Two-electron density-matrix bounds for methylmagnesium chloride (CH₃MgCl), (10e, 9o)

The model geometry is C3v, with these bond lengths in Å: Mg–C 2.08; Mg–Cl 2.21; each C–H 1.10. Angles: C–Mg–Cl 180°, H1–C–Mg 111°. H is the Coulomb Hamiltonian of 10 electrons in the 9 natural orbitals of a ¹A′ CASSCF/def2-SVP solution, with 14 inner orbitals (11 a′, 3 a″) kept full. This finite model is defined by its integrals in double precision, and its lower bounds say nothing about the continuum.

Orbitals (Cs labels; main atomic weights; outer means beyond the valence shells):
1 (a′): on Cl; Cl 3s 86%
2 (a′), 3 (a″): Cl 3p
4 (a′): on Cl; Cl 3p 80%, Cl 3s 10%
5 (a′): σ(Mg–C); C 2p 59%, Mg 3s 16%
6 (a′): σ*(Mg–C); Mg 3s 47%, C 2p 15%, non-valence 14%
7 (a′), 8 (a′), 9 (a″): outer Cl d

The determinant Φ with occupations |222220000⟩ lies at −698.5524 hartree. E is H's lowest singlet eigenvalue, in millihartree (mEh) from there, and −E will be called the correlation energy. How closely does each positivity condition bound E, and what does it forbid?

Energy bounds are rounded outwards (lower ones down, upper ones up). The gaps and percentages that follow come from the printed numbers, and are rounded down where marked ≥.

⟨H⟩ is linear in the one- and two-electron density matrices (the moments), so its minimum under conditions that every state obeys is a lower bound, here certified in interval arithmetic. The minimizing moments are called the optimum. With annihilators a, occupations n = a†a and their total N, ⟨B†B⟩ ≥ 0 for any linear combination B of monomials aa (D), a†a† (Q) or a†a (G). For aaa (T1) or a†aa (T2), the three-electron terms cancel in ⟨B†B + BB†⟩ ≥ 0. The moments are spin-invariant, and obey the sum rules ⟨X(N − 10)⟩ = ⟨XS_z⟩ = 0 for X = 1 or a†a. So the 10 electrons form 15 singlet and 30 triplet pairs, and the 8 holes 10 and 18. The 990 distinct moments fill blocks of these sizes.
operators | A′ | A″
D, Q, spin 0 | 31 | 14
D, Q, spin 1 | 22 | 14
G, spin 0 | 53 | 28
G, spin 1 | 53 | 28
T1, spin 1/2 | 140 | 100
T1, spin 3/2 | 42 | 42
T2, spin 1/2 | 427 | 302
T2, spin 3/2 | 182 | 142

H couples Φ by V = 119 mEh to a function with occupations |222202000⟩ that lies Δ = 1032 above it, so those two alone reach about Δ/2 − √(V² + Δ²/4) = −14. Full CI (2,744 ¹A′ functions) gives a state Ψ with the leading weights |222220000⟩ 0.964, |222202000⟩ 0.013, |212120110⟩ 0.0034, |221120101⟩ 0.0034, |211220011⟩ 0.0024, |222020200⟩ 0.0020 and occupations 1.999, 1.989, 1.989, 1.979, 1.970, 0.030, 0.015, 0.014, 0.014. Ψ proves E ≤ −63.8914 and is numerically exact, so a lower bound's gap to that is its own slack. Among cheaper upper bounds, CISD (133 functions) gives −61.8, CISDT (563 functions) gives −62.12 and CISDTQ (1,429 functions) gives −63.862.

In the ladder, Pauli caps each spin orbital at one electron. An eigenvalue is the least value of a condition's mean square over B with coefficients of norm 1, and the last column has those below −10⁻⁵ of the next two conditions, at each optimum.
conditions | E ≥ | gap | gap over −E | seconds | eigenvalues
D | −6233 | 6169.1086 | 9656% | 0.4 | Q −4.0, G −20
D+Pauli | −3440 | 3376.1086 | 5284% | 0.4 | Q −1.0, G −7.0
DQ | −281 | 217.1086 | 340% | 0.4 | G −0.83, T1 −0.12
DG | −77.62 | 13.7286 | 21% | 0.6 | Q −0.021, T1 −0.015
DQG | −69.35 | 5.4586 | 8.5% | 0.7 | T1 −0.0039, T2 −0.0057
DQG+T1 | −65.482 | 1.5906 | 2.5% | 1.5 | T2 −0.0016
DQG+T2 | −63.9546 | 0.0632 | 0.099% | 17 | –
DQG+T1+T2 | −63.9517 | 0.0603 | 0.094% | 18 | –

D alone lets orbital 5 [σ(Mg–C)] hold 4.56 electrons, and Pauli closes 45% of the D gap.

The D+Pauli optimum violates Q, for example on orbitals 4 [on Cl] and 5 [σ(Mg–C)]. For B = a†₄↑a†₅↑, B†B = (1−n₄↑)(1−n₅↑) = 1 − n₄↑ − n₅↑ + n₄↑n₅↑ has the rounded mean 0.000 in Ψ, but −0.947 in that optimum. In all, Q closes 94% of the D+Pauli gap. Imposing this inequality alone gives E ≥ −3391, or 1.6% of the gain from Q. All of Q on these 2 orbitals gives E ≥ −3041, or 13% of that gain.

The DQ optimum violates G, for example on orbitals 7, 8 [outer Cl d]. Take B₁ = a†₇↑a₈↑ and B₂ = a†₈↓a₇↓.
rounded mean of | Ψ | DQ
B₁†B₁ = (1−n₇↑)n₈↑ = n₈↑ − n₇↑n₈↑ | 0.006 | −0.010
B₂†B₂ = n₇↓(1−n₈↓) = n₇↓ − n₇↓n₈↓ | 0.006 | −0.012
B₁†B₂ = a†₈↑a₇↑a†₈↓a₇↓ = a†₈↑a†₈↓a₇↓a₇↑ | 0.003 | 0.040
The last column's −0.012 for B₂ is already impossible, and the cross term makes it worse. For B = B₁ − B₂, ⟨B†B⟩ = −0.010 − 0.012 − 2×0.040 = −0.102, against 0.006 in Ψ. In all, G closes 97% of the DQ gap. Imposing this 2×2 block alone gives E ≥ −274, or 3.3% of the gain from G. All of G on these 2 orbitals gives E ≥ −273, or 3.8% of that gain.

The DG optimum violates Q, for example on orbitals 2 [Cl 3p], 5 [σ(Mg–C)] and 6 [σ*(Mg–C)]. Take B₁ = a†₂↑a†₂↓ and B₂ = a†₅↑a†₆↓.
rounded mean of | Ψ | DG
B₁†B₁ = (1−n₂↑)(1−n₂↓) = 1 − n₂↑ − n₂↓ + n₂↑n₂↓ | 0.0019 | 0.0017
B₂†B₂ = (1−n₅↑)(1−n₆↓) = 1 − n₅↑ − n₆↓ + n₅↑n₆↓ | 0.0009 | 0.0007
B₁†B₂ = a₂↓a₂↑a†₅↑a†₆↓ = a†₅↑a†₆↓a₂↓a₂↑ | 0.0000 | 0.0039
In the last column the cross term's size exceeds the Cauchy–Schwarz limit √(0.0017×0.0007) = 0.0011. For B = B₁ − B₂, ⟨B†B⟩ = 0.0017 + 0.0007 − 2×0.0039 = −0.0054, against 0.0028 in Ψ. In all, Q closes 60% of the DG gap. Imposing this 2×2 block alone gains next to nothing. All of Q on these 3 orbitals gives E ≥ −77.60, or 0.2% of the gain from Q.

The DQG optimum violates T1, for example on orbitals 2 [Cl 3p], 4 [on Cl] and 7, 8 [outer Cl d]. Take B₁ = a₇↑a₄↓a₂↑ and B₂ = a₈↑a₂↓a₂↑ (braces are anticommutators).
rounded mean of | Ψ | DQG
{B₁†, B₁} = n₂↑n₄↓n₇↑ + (1−n₂↑)(1−n₄↓)(1−n₇↑) = 1 − n₂↑ − n₄↓ − n₇↑ + n₂↑n₄↓ + n₂↑n₇↑ + n₄↓n₇↑ | 0.0042 | 0.0051
{B₂†, B₂} = n₂↑n₂↓n₈↑ + (1−n₂↑)(1−n₂↓)(1−n₈↑) | 0.0022 | −0.0003
{B₁†, B₂} = [n₂↑ + (1−n₂↑)]a†₄↓a†₇↑a₈↑a₂↓ = a†₄↓a†₇↑a₈↑a₂↓ | −0.0015 | −0.0023
The last column's −0.0003 for B₂ is already impossible, and the cross term makes it worse. For B = B₁ + 2B₂, ⟨B†B + BB†⟩ = 0.0051 − 4×0.0003 − 4×0.0023 = −0.0053, against 0.0070 in Ψ. In all, T1 closes 71% of the DQG gap. Imposing this 2×2 block alone gives E ≥ −69.28, or 1.8% of the gain from T1. All of T1 on these 4 orbitals gives E ≥ −69.19, or 4.1% of that gain.

The DQG optimum violates T2, for example on orbitals 2 [Cl 3p], 4 [on Cl] and 7, 8 [outer Cl d]. Take B₁ = a†₈↓a₈↑a₄↑ and B₂ = a†₇↓a₈↑a₂↑.
rounded mean of | Ψ | DQG
{B₁†, B₁} = n₄↑n₈↑(1−n₈↓) + (1−n₄↑)(1−n₈↑)n₈↓ = n₈↓ + n₄↑n₈↑ − n₄↑n₈↓ − n₈↑n₈↓ | 0.0029 | 0.0017
{B₂†, B₂} = n₂↑(1−n₇↓)n₈↑ + (1−n₂↑)n₇↓(1−n₈↑) | 0.0022 | 0.0000
{B₁†, B₂} = −[n₈↑ + (1−n₈↑)]a†₄↑a†₇↓a₈↓a₂↑ = −a†₄↑a†₇↓a₈↓a₂↑ | 0.0015 | 0.0023
In the last column B₂ has a mean square of about zero, which by Cauchy–Schwarz leaves no room for such a cross term. For B = B₁ − B₂, ⟨B†B + BB†⟩ = 0.0017 + 0.0000 − 2×0.0023 = −0.0029, against 0.0021 in Ψ. In all, T2 closes 99% of the DQG gap. Imposing this 2×2 block alone gives E ≥ −69.13, or 4.1% of the gain from T2. All of T2 on these 4 orbitals gives E ≥ −68.85, or 9.3% of that gain.

The DQG+T1 optimum violates T2, for example on orbitals 2 [Cl 3p], 4 [on Cl] and 7, 8 [outer Cl d]. Take B₁ = a†₇↓a₈↑a₄↑ and B₂ = a†₈↓a₈↑a₂↑.
rounded mean of | Ψ | DQG+T1
{B₁†, B₁} = n₄↑(1−n₇↓)n₈↑ + (1−n₄↑)n₇↓(1−n₈↑) = n₇↓ − n₄↑n₇↓ + n₄↑n₈↑ − n₇↓n₈↑ | 0.00572 | 0.00590
{B₂†, B₂} = n₂↑n₈↑(1−n₈↓) + (1−n₂↑)(1−n₈↑)n₈↓ | 0.00022 | −0.00001
{B₁†, B₂} = −[n₈↑ + (1−n₈↑)]a†₄↑a†₈↓a₇↓a₂↑ = −a†₄↑a†₈↓a₇↓a₂↑ | −0.00062 | −0.00071
The last column's −0.00001 for B₂ is already impossible, and the cross term makes it worse. For B = B₁ + 6B₂, ⟨B†B + BB†⟩ = 0.00590 − 36×0.00001 − 12×0.00071 = −0.00298, against 0.00620 in Ψ. In all, T2 closes 96% of the DQG+T1 gap. Imposing this 2×2 block alone gives E ≥ −65.478, or 0.3% of the gain from T2. All of T2 on these 4 orbitals gives E ≥ −65.476, or 0.4% of that gain.

The optima's moments, here and above, are uncertified. In this selection, n with no arrow counts both spins, and S is an orbital's spin.
rounded mean of | Ψ | DQG+T1+T2 | DQG+T1 | DQG | DQ
n₁ | 1.999 | 1.999 | 1.998 | 1.998 | 1.989
n₂, n₃ | 1.989 | 1.989 | 1.989 | 1.986 | 1.914
n₄ | 1.979 | 1.979 | 1.979 | 1.981 | 1.914
n₅ | 1.970 | 1.970 | 1.970 | 1.970 | 1.918
n₆ | 0.030 | 0.030 | 0.031 | 0.032 | 0.096
n₇ | 0.015 | 0.015 | 0.015 | 0.018 | 0.083
n₈, n₉ | 0.014 | 0.014 | 0.014 | 0.015 | 0.086
a†₆↑a†₆↓a₅↓a₅↑ | −0.114 | −0.114 | −0.114 | −0.115 | −0.116
a†₇↑a†₇↓a₄↓a₄↑ | −0.045 | −0.045 | −0.046 | −0.033 | −0.186
a†₈↑a†₈↓a₂↓a₂↑ | −0.040 | −0.040 | −0.041 | −0.044 | −0.191
S₄·S₇ | −0.005 | −0.005 | −0.005 | −0.005 | −0.001
S₂·S₈ | −0.005 | −0.005 | −0.005 | −0.005 | 0.000

So −63.9517 ≤ E ≤ −63.8914. CISD provably holds at least 61.8/69.35 ≥ 89.1% of the correlation energy by DQG, and 61.8/63.9517 ≥ 96.6% by DQG+T1+T2.